10 repelling beads joined by 15 springs

Classical beads a to j move in three dimensions. Each of the springs ab, ah, bc, be, bf, cd, cj, de, dj, ef, ei, fg, fj, gh, hi has the energy r²/2, and each of the 45 pairs of beads adds 1/r², r being their distance. Springs can cross. Enclose the lowest energy E₀.

Bounds are rounded outwards (lower ones down, upper ones up), the best c down, and energies in other dimensions up. Gaps come from the printed bounds.

For any w > 0, 1/r² ≥ m(w) − wr²/2 with m = √(2w), and equality at w = 2/r⁴. Giving each pair a weight w leaves Σ m(w) plus a quadratic form in the positions, with the matrix Ω = L − L(w), where L is the springs' graph Laplacian and L(w) that of the weights. So Ω ⪰ 0 proves E₀ ≥ Σ m(w).

Equal weights. The degrees are 2, 4, 3, 3, 4, 4, 2, 3, 2, 3, and det(λ − L) = λ(λ³ − 8λ² + 18λ − 10)(λ³ − 11λ² + 36λ − 34)². Its lowest nonzero root, 0.8299, must cover the eigenvalue 10w of L(w), so w = 0.08299 and E₀ ≥ 18.33.

Paths. There are 15, 21, 9 pairs at graph distances D = 1, 2, 3. Try w = c/D⁴. By Cauchy–Schwarz a pair's r² is at most D times the sum of r² along a shortest path, so it loads each spring there by c/D³, shared equally among such paths. The loads, divided by c, are
ab ei fg: 1 + 4/8 + 3/27 = 1.6111
bc de fj: 1 + 3/8 + 3/27 = 1.4861
ah be bf ef gh hi: 1 + 3/8 + 1/27 = 1.412
cd cj dj: 1 + 1/8 + 1/27 = 1.162
Loads up to 1 keep Ω ⪰ 0, so c ≈ 0.6207. The unrounded c gives m ≈ 1.1142, 0.2785, 0.1238 and E₀ ≥ 23.67. Testing Ω directly allows c = 0.7269, for 25.62.

Free weights. E is convex in the Gram matrix of the beads, so its minimum in 9 dimensions is easy to find, and its unrounded distances give the best w, here rounded down.
pairs | D | r | w | m
ab ei fg | 1 | 1.416 | 0.498 | 0.9980
ah gh hi | 1 | 1.358 | 0.588 | 1.0844
bc de fj | 1 | 1.398 | 0.523 | 1.0227
be bf ef | 1 | 1.336 | 0.627 | 1.1198
cd cj dj | 1 | 1.252 | 0.813 | 1.2751
ac di gj | 2 | 2.785 | 0.0332 | 0.2577
ae af bg bi eg fi | 2 | 2.194 | 0.0862 | 0.4152
ag ai gi | 2 | 2.104 | 0.102 | 0.4517
bd bj ce cf df ej | 2 | 1.905 | 0.151 | 0.5495
bh eh fh | 2 | 2.098 | 0.103 | 0.4539
ad aj cg ci dg ij | 3 | 3.224 | 0.0185 | 0.1924
ch dh hj | 3 | 3.426 | 0.0145 | 0.1703
Ω has the diagonal 0.467, 1.148, 0.464, 0.464, 1.148, 1.148, 0.467, 0.884, 0.467, 0.464, and exact elimination finds only the positive pivots 0.467, 0.608, 0.142, 0.386, 0.504, 0.671, 0.01, 0.007, 0.002. So E₀ ≥ 27.443. Weights of 14 digits (<0.01 s) give 27.464866, and with the best of 150 descents in 3D,
27.464866 ≤ E₀ ≤ 27.464867.

Relative to the upper bound, the gap is 33% with equal weights, 14% with paths, 6.7% with the best c and under 0.0001% with free weights. The relaxed optimum spans 3 dimensions (numerically), with Σx² = 14.8, 3.89, 3.89 along its principal axes. The best energies found in 1D (46.1009) and in 2D (30.0803) obey the same bound.